Closing an energy window from both sides: one C–C π bond and two C–C σ bonds of the cation C=C1C[C+]1Cl with its C1–C2 bond stretched to 2.15 Å

The cation C₄H₄Cl⁺ (SMILES C=C1C[C+]1Cl, with its heavy atoms numbered from the left), with its C1–C2 bond stretched from 1.33 to 2.15 Å. Bond lengths in Å: C2–C3 1.50; C2–C4 1.39. We keep 6 electrons in 6 localized RHF/6-31G orbitals, and freeze the other 38. Filled in the mean field: 1 = σ(C2–C3), 2 = π(C2–C4), 3 = σ(C1–C2). Empty: 4 = π*(C2–C4), 5 = σ*(C1–C2), 6 = σ*(C2–C3).

H = Σ h_pq E_pq + ½ Σ (pq|rs)(E_pq E_rs − δ_qr E_ps), where E_pq = a_p†a_q + b_p†b_q, and a and b annihilate up and down electrons. Our bounds are for this finite model, defined by these rounded integrals, with h_pq = h_qp, (pq|rs) = (qp|rs) = (rs|pq) and all others zero. Repulsion integrals under 10 were replaced by their mean field. All energies are in millihartree.
h11 = −2902, h22 = −2392, h33 = −2500, h44 = −2048, h55 = −2348, h66 = −2060, h13 = −74, h15 = −3, h16 = −272, h24 = −313, h35 = 289, h36 = −25, h56 = 86
(11|11) = 640, (11|22) = 400, (11|33) = 306, (11|44) = 383, (11|55) = 415, (11|66) = 587, (22|22) = 439, (22|33) = 297, (22|44) = 441, (22|55) = 383, (22|66) = 378, (33|33) = 540, (33|44) = 273, (33|55) = 491, (33|66) = 294, (44|44) = 481, (44|55) = 362, (44|66) = 366, (55|55) = 567, (55|66) = 394, (66|66) = 593
(12|12) = 26, (13|13) = 14, (14|14) = 23, (15|15) = 26, (16|16) = 152, (23|23) = 12, (24|24) = 134, (25|25) = 14, (26|26) = 14, (35|35) = 139, (36|36) = 19, (45|45) = 14, (46|46) = 14, (56|56) = 26
(11|15) = 25, (11|16) = 37, (11|24) = 86, (11|35) = −99, (11|36) = 45, (11|56) = 30, (22|15) = 13, (22|16) = 61, (22|24) = 16, (22|35) = −82, (22|56) = 28, (33|13) = 25, (33|15) = −24, (33|16) = 65, (33|24) = 74, (33|35) = 49, (33|36) = −36, (33|56) = −23, (44|15) = 12, (44|16) = 53, (44|24) = −33, (44|35) = −83, (44|36) = 10, (44|56) = 27, (55|13) = 24, (55|15) = −13, (55|16) = 106, (55|24) = 104, (55|35) = −56, (55|36) = −17, (66|13) = −16, (66|15) = 20, (66|16) = −14, (66|24) = 68, (66|35) = −88, (66|36) = 46, (66|56) = 32
(12|14) = 23, (12|26) = 17, (12|46) = 17, (13|15) = −16, (13|16) = 30, (13|24) = 14, (13|56) = −12, (14|26) = 16, (14|46) = 16, (15|56) = 22, (16|24) = 57, (16|35) = −36, (16|36) = −13, (23|25) = −10, (23|45) = −10, (24|35) = −34, (25|45) = 12, (26|46) = 14, (34|45) = −10, (35|36) = −24, (35|56) = −24

We want a narrow window on the energy E of the lowest singlet. Is the lower bound or the trial state more at fault? The variational 2-RDM (two-electron reduced density matrix) lower bound, or bootstrap, is a semidefinite program. Its unknowns are the one- and two-body moments (expectation values), and it minimizes ⟨H⟩ under conditions that the true state meets. The moments that it finds, the minimizer, need not be those of any state. They can be taken real, and averaged over spin rotations and the changes of orbitals' signs that leave H unchanged. We start with the sum rules ⟨N⟩ = 6, ⟨E_pq N⟩ = 6⟨E_pq⟩ and ⟨S²⟩ = 0, and with ⟨O†O⟩ ≥ 0 for every O that removes two electrons (the P condition), adds two (Q) or moves one (G). At each step we try further conditions, going on to larger ones, up to a limit, if none gains much. We shortlist them by their results, and from that list keep the cheapest that gains at least two thirds as much as the best. We then try some larger trial states, and take the smallest that would gain more than that condition did. As if full CI were out of reach, we allow at most 148 coefficients.

For orbital 1, say, α1 = a1†a1, β1 = b1†b1, α1′ = 1 − α1, n1 = E11, m1 = 2 − n1, S1 is its spin, and z1 and s1 project on zero and single occupation. A configuration lists the number of electrons in each orbital. The upper bound comes from a cheap configuration-interaction (CI) trial state, here CI in the configurations 222000, 202200, 220020 and 022002, at −10120.010. Its main configurations, with their weights rounded down, are 222000 93.8%, 202200 3.9%, 220020 1.3%, 022002 0.87%. We start from the minimizer's likeliest configuration, and add others, now and later, in order of their gains in perturbation theory. Numbers are computed in floating point unless they are called proved. Proved bounds are rounded outwards. Unproved energies and gains can be off by 1 in their last digit, as we round them so that they add up. Working uses the printed numbers, an expectation value given without working uses the unrounded moments, and a 0 may be a small number rounded.

Step 1. P, Q and G give −10143.469, which leaves a gap of 23.459. We show a few of the moments, rounded, in units of 10⁻⁴. We mostly pick ones that differ a lot from the trial state's, or that a test below depends on.
moment | meaning | trial state | minimizer
m3 | holes in σ(C1–C2) | 278 | 558
n5 | electrons in σ*(C1–C2) | 278 | 531
z1 | σ(C2–C3) empty | 87 | 134
S1·S4 | spin correlation of σ(C2–C3) and π*(C2–C4) | 0 | 20
S1·S6 | spin correlation of σ(C2–C3) and σ*(C2–C3) | 0 | −23
E53² | a pair from σ(C1–C2) to σ*(C1–C2) | −2284 | −2849
E61E42 | electrons from σ(C2–C3) to σ*(C2–C3) and from π(C2–C4) to π*(C2–C4) | 0 | −1032
Against the trial state, the minimizer changes the terms of H that move no electrons by +32.97. Among the others, it saves most on moving two electrons from σ(C2–C3) and π(C2–C4) to π*(C2–C4) and σ*(C2–C3) (−13.13), then a pair from σ(C1–C2) to σ*(C1–C2) (−7.86), then two electrons from π(C2–C4) and σ(C1–C2) to π*(C2–C4) and σ*(C1–C2) (−7.05).
With K = n4 + n5 + n6 electrons excited, ⟨K(K − 1)⟩/⟨K⟩ would be 1 for double excitations alone. It is 1.00 in the trial state and 1.43 in the minimizer, whose excitations come in larger bunches.

Erdahl's T1 condition is ⟨O†O + OO†⟩ ≥ 0 for any sum O of products of three annihilators. The three-body terms cancel. T2 is like T1, but for products of a creator followed by two annihilators. The negative eigenvalues of the whole T1 matrix, over spin orbitals, add up to −1370 in those units, with most weight on products of the orbitals 234 (12%), 156 (10%), 124 (9%) and 146 (7%). Those of T2 add up to −6523, led by 4†24 (4%), 5†24 (4%), 2†24 (3%) and 3†16 (3%).

To find the numbered tests, we scan thousands of simple inequalities at the minimizer, and pick a few that it breaks, favouring short ones with a large estimated gain.

(1) The spin of σ(C2–C3) can't pair fully with π(C2–C4) and σ*(C2–C3) at once. They have spin j ≤ 1, and its product with a spin ½ is at least −(j + 1)/2. So S1·(S2 + S6) ≥ −s1.
⟨s1 + S1·S2 + S1·S6⟩ = 29 + (−22) + (−23) = −16, which is impossible. The trial state gives 0.

(2) The spin of π*(C2–C4) can couple to σ(C2–C3) only while that holds one electron, and S1·S4 is −¾ in a singlet and ¼ in a triplet. So S1·S4 ≤ ¼ s1.
⟨¼ s1 − S1·S4⟩ = ¼(29) − 20 = −12.75, which is impossible. The trial state gives 0.

T2′ extends T2 by letting each of its two squares add its own single annihilators, on any of the same orbitals, to O. Braces limit O to some orbitals. Three sets in braces give the orbitals for each of O's three factors. We can ask that a few orbitals have a positive reduced density matrix, with only the electron numbers and spins that the other orbitals can complete. Its higher moments are new unknowns, shared with any other condition on those orbitals.
A condition's cost is its number of Lagrange multipliers: one for an equation or inequality, and r(r + 1)/2 for each spin block with r rows, which makes 2034 for P, Q and G. Its least eigenvalue is that of its matrix at the current minimizer, in the moments' units, with a row for each distinct product of operators. Its gain is the rise in the bound when we add it and solve again. A density matrix has a row for each allowed state. Higher moments are chosen to make the least eigenvalue as large as possible, even where kept conditions share them.
To search for good orbitals for a type of condition, we estimate the gains of many choices, solve with up to three of the most promising, and list the best. Other candidates may just take the orbitals of a numbered test. In all we solve with 14 conditions, and list 6.
condition | cost | least eigenvalue | gain
density matrix of {1,4} | 15 | −6.5 | 0.086
T2 on {1,6}†{2,4}{2,4} | 39 | −25 | 0.507
(1) for every choice of orbitals | 60 | – | 0.143
T2′ on {1,4} | 81 | −23 | 0.072
density matrix of {1,3,6} | 105 | −2.0 | 0.379
T1 on {4}{1,2,3}{2,4,5,6} | 246 | −32 | 0.781
We keep T1 on {4}{1,2,3}{2,4,5,6}, and the gap falls to 22.678.

We can also lower the upper bound. The trial state has 4 coefficients, one for each spin-adapted configuration, and we try some with more.
trial state | coefficients | fall in energy
CI with a fixed number of electrons in each group of orbitals (2 in {1,6}, 2 in {2,4}, 2 in {3,5}) | 37 | 13.284
CISD (up to two electrons moved from 222000) | 55 | 14.431
multireference CISD (up to two electrons moved from 222000 or 202200) | 85 | 17.326
multireference CISD (up to two electrons moved from 222000, 202200 or 220020) | 112 | 18.400
We move to CI with a fixed number of electrons in each group of orbitals (2 in {1,6}, 2 in {2,4}, 2 in {3,5}), at −10133.294, and the gap falls to 9.394.

Step 2. The unit is now 10⁻⁵.
moment | meaning | trial state | minimizer
m3 | holes in σ(C1–C2) | 3808 | 5506
n5 | electrons in σ*(C1–C2) | 3808 | 5349
z1 | σ(C2–C3) empty | 925 | 1263
m2n4 | holes in π(C2–C4) times electrons in π*(C2–C4) | 17279 | 18792
E65 | an electron from σ*(C1–C2) to σ*(C2–C3) | 0 | −1675
⟨K(K − 1)⟩/⟨K⟩ is 1.35, against 1.08 in the trial state.

The negative eigenvalues of T1 add up to −8183, led by 146 (9%), 235 (9%), 345 (8%) and 126 (7%). Those of T2 add up to −43393, led by 4†24 (4%), 4†35 (4%), 2†35 (3%) and 2†16 (3%).

(3) W = 8 S1·S2 + 3 S1·S6 vanishes unless σ(C2–C3) has an unpaired electron. If only orbital 2 has one too, W ≥ −6, and if only 6 has, W ≥ −9/4. If both have, W is 11/4 in the quartet and −25/4 or ¾ in the doublets. So W ≥ −(25/4) s1.
⟨(25/4) s1 + 8 S1·S2 + 3 S1·S6⟩ = (25/4)(391) + 8(−299) + 3(−219) ≈ −605, which is impossible. The trial state gives 692. Mixing in 605/1297 ≈ 47% of the trial state would repair it, so alone it can close at most that much of the gap.

(4) X = α1′ + α2′ + β6 − β1′ − α4 takes integer values, so X(X − 1) ≥ 0.
⟨½X(X − 1)⟩ = ⟨β1′ + α4 − α1′β1′ + α1′α2′ − β1′α2′ − α1′α4 + β1′α4 + α1′β6 − β1′β6 − α2′α4 + α2′β6 − α4β6⟩ = 1459 + 4889 − 1263 + 255 − 454 − 317 + 396 + 1229 − 1375 − 4801 + 418 − 495 = −59, which is impossible. The trial state gives 7.4.

Doublet or quartet limits O to that spin.
We solve with 15 conditions, and list 7.
condition | cost | least eigenvalue | gain
(3) alone | 1 | – | 0.056
(4) alone | 1 | – | 0.037
T2 on {1,6}†{2,4}{2,4} | 39 | −134 | 0.198
T1 on {4,6}{1,2,4}{1,2,6} | 181 | −159 | 0.346
quartet T2 on {1,2,4,6} | 300 | −209 | 0.738
doublet T1 on {1,6}{1,4,5}{2,4,5,6} | 435 | −250 | 0.730
T2 on {1,3,5,6}†{1,6}{2,4} | 664 | −338 | 0.684
We keep quartet T2 on {1,2,4,6}, and the gap falls to 8.656.

trial state | coefficients | fall in energy
the same CI with 220011, 121002 and 022020 added | 40 | 3.703
CISD (up to two electrons moved from 222000) | 55 | 1.147
CI with at most two singly occupied orbitals | 110 | −3.787
CISDT (up to three electrons moved from 222000) | 120 | 1.615
We move to the same CI with 220011, 121002 and 022020 added, at −10136.997, and the gap falls to 4.953.

Step 3. The unit is now 10⁻⁴.
moment | meaning | trial state | minimizer
m2n4 | holes in π(C2–C4) times electrons in π*(C2–C4) | 1705 | 1830
m2n5 | holes in π(C2–C4) times electrons in σ*(C1–C2) | 60 | 219
n4n5 | electrons in π*(C2–C4) times electrons in σ*(C1–C2) | 60 | 213
E65 | an electron from σ*(C1–C2) to σ*(C2–C3) | −86 | −178
E52² | a pair from π(C2–C4) to σ*(C1–C2) | 0 | −612
Against the trial state, the minimizer changes the terms of H that move no electrons by +9.79. Among the others, it saves most on moving an electron from σ*(C1–C2) to σ*(C2–C3) (−3.28), then two electrons from σ(C2–C3) and π(C2–C4) to π*(C2–C4) and σ*(C2–C3) (−2.10), then a pair from σ(C1–C2) to σ*(C1–C2) (−1.07).
⟨K(K − 1)⟩/⟨K⟩ is 1.37, against 1.07 in the trial state.

The negative eigenvalues of T1 add up to −729, led by 345 (9%), 235 (9%), 156 (8%) and 234 (7%). Those of T2 add up to −3834, led by 4†24 (4%), 4†35 (4%), 2†35 (3%) and 2†24 (3%).

(5) X = β2′ + α5 + α6 − α1′ − β4 takes integer values, so X(X − 1) ≥ 0.
⟨½X(X − 1)⟩ = ⟨α1′ + β4 − α1′β2′ + α1′β4 − α1′α5 − α1′α6 − β2′β4 + β2′α5 + β2′α6 − β4α5 − β4α6 + α5α6⟩ = 146 + 479 − 48 + 37 − 33 − 134 − 469 + 57 + 43 − 62 − 48 + 26 = −6, which is impossible. The trial state gives 0.

(6) This tests the amplitude for moving a pair from π(C2–C4) to σ*(C1–C2) with the T1 operators u = a2b2a4, v = b2a3a5 and w = a4a5b5, writing (u,v) for ⟨u†v + vu†⟩.
(u,u) = ⟨α2β2α4 + α2′β2′α4′⟩ = ⟨α4 + α2′β2′ − α2′α4 − β2′α4⟩ = 479 + 440 − 469 − 446 = 4
(v,v) = ⟨β2α3α5 + β2′α3′α5′⟩ = ⟨α5 + β2′α3′ − β2′α5 − α3′α5⟩ = 270 + 57 − 57 − 255 = 15
(w,w) = ⟨α4α5β5 + α4′α5′β5′⟩ = ⟨1 − α4 − α5 − β5 + α4α5 + α4β5 + α5β5⟩ = 10000 − 479 − 270 − 270 + 45 + 62 + 228 = 9316
(u,v) = ⟨−a3†a5†a4a2⟩ = 3
(u,w) = ⟨a5†b5†b2a2⟩ = −306
(v,w) = ⟨a4†b5†b2a3⟩ = 241
For O = 20u − 11v + w, (O,O) = 400(4) + 121(15) + 9316 − 440(3) + 40(−306) − 22(241) = −6131, which is impossible. The trial state gives 8183.

We solve with 15 conditions, and list 7.
condition | cost | least eigenvalue | gain
(5) alone | 1 | – | 0.012
quartet T2 on {3,5,6} | 45 | −5.3 | 0.018
T1 on {2,4}{4,5}{2,3,5} | 130 | −22 | 0.183
T2 on {3,4,5}†{3}{2,4,5} | 216 | −28 | 0.125
doublet T1 on {1,6}{1,4,5}{2,4,5,6} | 435 | −13 | 0.345
doublet T1 on {1,2,5}{3,5,6}{1,2,3,6} | 666 | −20 | 0.741
T1 on {4,5}{1,2,3,4}{2,4,5,6} | 885 | −28 | 0.489
We keep doublet T1 on {1,2,5}{3,5,6}{1,2,3,6}, and the gap falls to 4.212.

trial state | coefficients | fall in energy
the same CI with 220002, 022011 and 022200 added | 43 | 0.934
the same CI with 220002, 022011, 022200, 200211, 202020, 202002, 112110 and 221001 added | 49 | 1.463
multireference CISD (up to two electrons moved from 222000 or 202200) | 85 | 0.339
multireference CISD (up to two electrons moved from 222000, 202200 or 220020) | 112 | 1.413
We move to the same CI with 220002, 022011 and 022200 added, at −10137.931, and the gap falls to 3.278.

Step 4. The unit is now 10⁻⁵.
moment | meaning | trial state | minimizer
m2m3 | holes in π(C2–C4) times holes in σ(C1–C2) | 602 | 2192
m2n4 | holes in π(C2–C4) times electrons in π*(C2–C4) | 16922 | 18309
m2n5 | holes in π(C2–C4) times electrons in σ*(C1–C2) | 602 | 2221
E65 | an electron from σ*(C1–C2) to σ*(C2–C3) | −1228 | −1800
E42n4 | an electron from π(C2–C4) to π*(C2–C4), times electrons in π*(C2–C4) | 1085 | 1275
⟨K(K − 1)⟩/⟨K⟩ is 1.37, against 1.07 in the trial state.

The negative eigenvalues of T1 add up to −5396, led by 235 (14%), 345 (10%), 146 (10%) and 245 (8%). Those of T2 add up to −29977, led by 4†24 (6%), 2†24 (4%), 3†23 (4%) and 3†34 (3%).

(7) This tests the amplitude for moving a pair from σ(C2–C3) to π(C2–C4) with the T1 operators u = a2b2a4, v = a2a4b4 and w = a1b1a4.
(u,u) = ⟨α2β2α4 + α2′β2′α4′⟩ = ⟨α4 + α2′β2′ − α2′α4 − β2′α4⟩ = 4777 + 4412 − 4692 − 4462 = 35
(v,v) = ⟨α2α4β4 + α2′α4′β4′⟩ = ⟨α2′ − α2′α4 − α2′β4 + α4β4⟩ = 4867 − 4692 − 4462 + 4329 = 42
(w,w) = ⟨α1β1α4 + α1′β1′α4′⟩ = ⟨α4 + α1′β1′ − α1′α4 − β1′α4⟩ = 4777 + 1102 − 243 − 346 = 5290
(u,v) = ⟨b4†b2α2′ − b4†b2α4⟩ = 621 − 638 = −17
(u,w) = ⟨a2†b2†b1a1⟩ = 488
(v,w) = ⟨−a2†b4†b1a1⟩ = 72
For O = 10u + 4v − w, (O,O) = 100(35) + 16(42) + 5290 + 80(−17) − 20(488) − 8(72) = −2234, which is impossible. The trial state gives 1723.

We solve with 15 conditions, and list 7.
condition | cost | least eigenvalue | gain
T1 on {4}{1,2}{1,2,4} | 22 | −20 | 0.010
T1 on {1,2,4} | 37 | −26 | 0.026
density matrix of {1,2,4} | 105 | −4.8 | 0.091
T2 on {3,5}†{2,4}{2,3,4,6} | 355 | −314 | 0.183
T1 on {2,5}{1,2,4,5}{2,3,4,6} | 885 | −252 | 0.377
T1 on {4,5}{1,2,3,4}{2,4,5,6} | 885 | −243 | 0.327
doublet T1 on {2,4,5}{1,2,3,4}{2,4,5,6} | 1081 | −244 | 0.454
We keep T1 on {2,5}{1,2,4,5}{2,3,4,6}, and the gap falls to 2.901.

trial state | coefficients | fall in energy
the same CI with 200211, 221001 and 202020 added | 46 | 0.398
the same CI with 200211, 221001, 202020, 202002, 112110, 021021, 101202 and 111120 added | 53 | 0.606
multireference CISD (up to two electrons moved from 222000, 202200 or 220020) | 112 | 0.479
We move to the same CI with 200211, 221001 and 202020 added, at −10138.329, and the gap falls to 2.503.

We stop here, at our limit of four steps.

These four additions cost 2097. Leaving out each addition in turn would lose 0.008, 0.395, 0.616 and 0.377. For comparison, with the last trial state, P, Q and G would leave 1.798 with all of T1 at a cost of 2695, or 0.550 with all of T2′ at a cost of 30201.

For the conditions that we kept, the Lagrange multipliers write H as a constant plus terms with nonnegative expectation values (a sum-of-squares certificate, too long to print). Rounding them and the trial state, checking in exact arithmetic and rounding the result outwards proves −10140.832 ≤ E ≤ −10138.328.
Evaluating the certificate in the trial state shows where the remaining gap is, rounded so as to add up: 0.193 in P, 0.197 in Q, 1.110 in G, 0.009 in T1 on {4}{1,2,3}{2,4,5,6}, 0.229 in quartet T2 on {1,2,4,6}, 0.283 in doublet T1 on {1,2,5}{3,5,6}{1,2,3,6} and 0.482 in T1 on {2,5}{1,2,4,5}{2,3,4,6}. Full CI, which is affordable here, gives −10138.712, so 0.383 of the gap is the trial state's own error.